Sturmian bounds for BeH₈¹¹⁺ as a nonagon

Nuclei 1–9, of charges 1, 1, 1, 1, 1, 4, 1, 1, 1, are fixed in order around a regular nonagon of side 0.5 about the origin of the xy plane, with 1 on the x axis. An electron in ℝ³, at distances r₁, …, r₉ from them, has H = −½Δ − 1/r₁ − … − 1/r₅ − 4/r₆ − 1/r₇ − 1/r₈ − 1/r₉ in atomic units. We enclose its ground energy E.

Bounds are rounded outwards (lower ones down, upper ones up), and the ratios Mv/v up for E's lower bound and down for its upper one. Gaps and percentages of −E come from the printed bounds.

The point group C₂v makes the sites within {1,2}, {3,9}, {4,8} and {5,7} equivalent. The table gives the distances Rᵢⱼ, the potential of the other charges Zⱼ, and ⟨H⟩ (rounded up) in each nucleus's own 1s orbital. Distances, overlaps and matrices are shown rounded, but used unrounded.
site | to 1,2 | to 3,9 | to 4,8 | to 5,7 | to 6 | Σ Zⱼ/Rᵢⱼ | 1s energy
1 | 0.5 | 0.5, 0.940 | 0.940, 1.27 | 1.27, 1.44 | 1.44 | 11.2 | −8.08
3 | 0.5, 0.940 | 1.27 | 0.5, 1.44 | 0.940, 1.44 | 1.27 | 11.5 | −8.22
4 | 0.940, 1.27 | 0.5, 1.44 | 1.44 | 0.5, 1.27 | 0.940 | 12.3 | −8.53
5 | 1.27, 1.44 | 0.940, 1.44 | 0.5, 1.27 | 0.940 | 0.5 | 15.1 | −8.97
6 | 1.44 (×2) | 1.27 (×2) | 0.940 (×2) | 0.5 (×2) | – | 9.10 | −16.8
Site 6 gives E ≤ −16.8, and merging all 12 units of charge gives E ≥ −72.

In the inner product of −½Δ + k²/2, k/rᵢ = Σₙ Pᵢₙ/n, where Pᵢₙ projects on the n² Sturmians of shell n about site i (hydrogen orbitals, all with exponent k). So H ≥ −k²/2 exactly when K = Σ ZᵢPᵢₙ/n is at most k (Birman–Schwinger). Past shell N, replacing 1/n by 1/(N+1) raises K and gives a lower bound on E, while replacing it by 0 gives an upper bound. As Σₙ Pᵢₙ = 1, either leaves a finite matrix.

For N = 1, K ≤ 6 + ½Σ ZᵢPᵢ₁, and that sum's nonzero eigenvalues are those of Mᵢⱼ = S(Rᵢⱼ)Zⱼ, with the overlap S(R) = (1+kR)e^(−kR). For a positive v, the top one lies between the least and greatest (Mv)ᵢ/vᵢ (Collatz–Wielandt). At k = 8.1, S(0.5) = 0.088, S(0.940) = 0.0043 and the rest are under 0.0005. Here are M, with its columns summed over equivalent sites, and a v:
M | 1,2 | 3,9 | 4,8 | 5,7 | 6 | v | Mv/v
1 | 1.088 | 0.092 | 0.005 | 0.001 | <0.001 | 1 | 1.186
3 | 0.092 | 1.000 | 0.088 | 0.004 | 0.002 | 1 | 1.187
4 | 0.005 | 0.088 | 1.000 | 0.088 | 0.017 | 1 | 1.199
5 | 0.001 | 0.004 | 0.088 | 1.004 | 0.352 | 1 | 1.450
6 | <0.001 | 0.001 | 0.009 | 0.176 | 4 | 1 | 4.186
So K ≤ 6 + 4.186/2 ≤ 8.1, and E ≥ −32.805.
For the upper bound, K ≥ Σ ZᵢPᵢ₁. At k = 4.3, S(0.5) = 0.367, S(0.940) = 0.089, S(1.27) = 0.028 and S(1.44) = 0.015. Here are M, with its columns summed over equivalent sites, and a v:
M | 1,2 | 3,9 | 4,8 | 5,7 | 6 | v | Mv/v
1 | 1.367 | 0.456 | 0.116 | 0.043 | 0.059 | 0 | –
3 | 0.456 | 1.028 | 0.382 | 0.103 | 0.111 | 0 | –
4 | 0.116 | 0.382 | 1.015 | 0.395 | 0.355 | 1 | 4.681
5 | 0.043 | 0.103 | 0.395 | 1.089 | 1.468 | 3 | 4.644
6 | 0.029 | 0.056 | 0.177 | 0.734 | 4 | 7 | 4.339
So K reaches 4.339 ≥ 4.3, and E ≤ −9.245.

More shells, with k tuned, give these bounds in interval arithmetic. Only functions invariant under C₂v are needed, as the ground state is positive.
N | functions | tail 12/(N+1) | lower | upper | gap/(−E) | time
1 | 5 | 6 | −32.1 | −9.5 | 133% | 20 ms
2 | 19 | 4 | −23.0 | −11.7 | 66% | 20 ms
3 | 47 | 3 | −19.7 | −13.7 | 35% | 20 ms
4 | 93 | 12/5 | −18.4 | −15.1 | 19% | 30 ms
6 | 258 | 12/7 | −17.52 | −16.51 | 5.9% | 60 ms
8 | 550 | 4/3 | −17.32 | −16.86 | 2.7% | 0.2 s
12 | 1659 | 12/13 | −17.21 | −17.05 | 0.94% | 2.7 s
From N = 8 to 12 the gap falls like N^−2.6. The upper bound passes site 6's −16.8 by N = 8. An uncertified Ritz calculation in 441 Gaussians gives −17.14.

A cut only misprices the weight beyond it. Here, uncertified, are the N = 12 trial state's weights ⟨Pᵢₙ⟩ in percent, the Gaussians' ⟨1/rᵢ⟩ = −∂E/∂Zᵢ, and the same derivative of the N = 2 lower bound.
site | n=1 | 2 | 3 | 4 | 5 | 6 | 7 | n>7 | ⟨1/rᵢ⟩ | at N=2
1 | 0.1 | 0.6 | 3.6 | 12.9 | 24.5 | 21.9 | 10.3 | 26.1 | 0.734 | 2.12
3 | 0.2 | 1.5 | 7.8 | 20.9 | 27.2 | 15.5 | 7.4 | 19.5 | 0.836 | 2.12
4 | 1.2 | 7.9 | 23.9 | 31.1 | 15.7 | 6.3 | 3.9 | 10.0 | 1.13 | 2.14
5 | 13.9 | 38.6 | 31.5 | 7.5 | 3.1 | 1.5 | 0.8 | 3.1 | 2.00 | 2.51
6 | 83.6 | 14.6 | 1.5 | 0.2 | 0.1 | <0.1 | <0.1 | <0.1 | 4.00 | 6.34
So ⟨−½Δ⟩ ≈ −17.14 + 2×0.734 + 2×0.836 + 2×1.13 + 2×2.00 + 4×4.00 ≈ 8.3. Cutting only some sites from 8 shells to 2 drops the lower bound from −17.32 to −18.90 for {1,2} (9.3% of −E), −18.73 for {3,9} (8.3%), −18.28 for {4,8} (5.6%), −17.60 for {5,7} (1.6%) and −17.32 for {6} (the same to these digits).

Multiplying every length by t, at N = 8, with the nuclear repulsion U ≥ 68.22/t:
t | E | gap/(−E) | E + U at least
0.25 | [−37.051, −37.004] | 0.13% | 235
0.5 | [−25.28, −25.15] | 0.52% | 111
0.75 | [−20.11, −19.85] | 1.3% | 70.8
1 | [−17.32, −16.86] | 2.7% | 50.9
1.25 | [−15.62, −14.90] | 4.8% | 38.9
1.5 | [−14.6, −13.5] | 8.1% | 30.8
2 | [−13.3, −11.5] | 16% | 20.8
E rises with t (Lieb–Simon), so each row's lower bound holds out to the next, starting from −72 at t = 0. That keeps E + U above Be³⁺'s −8 for all t ≤ 2.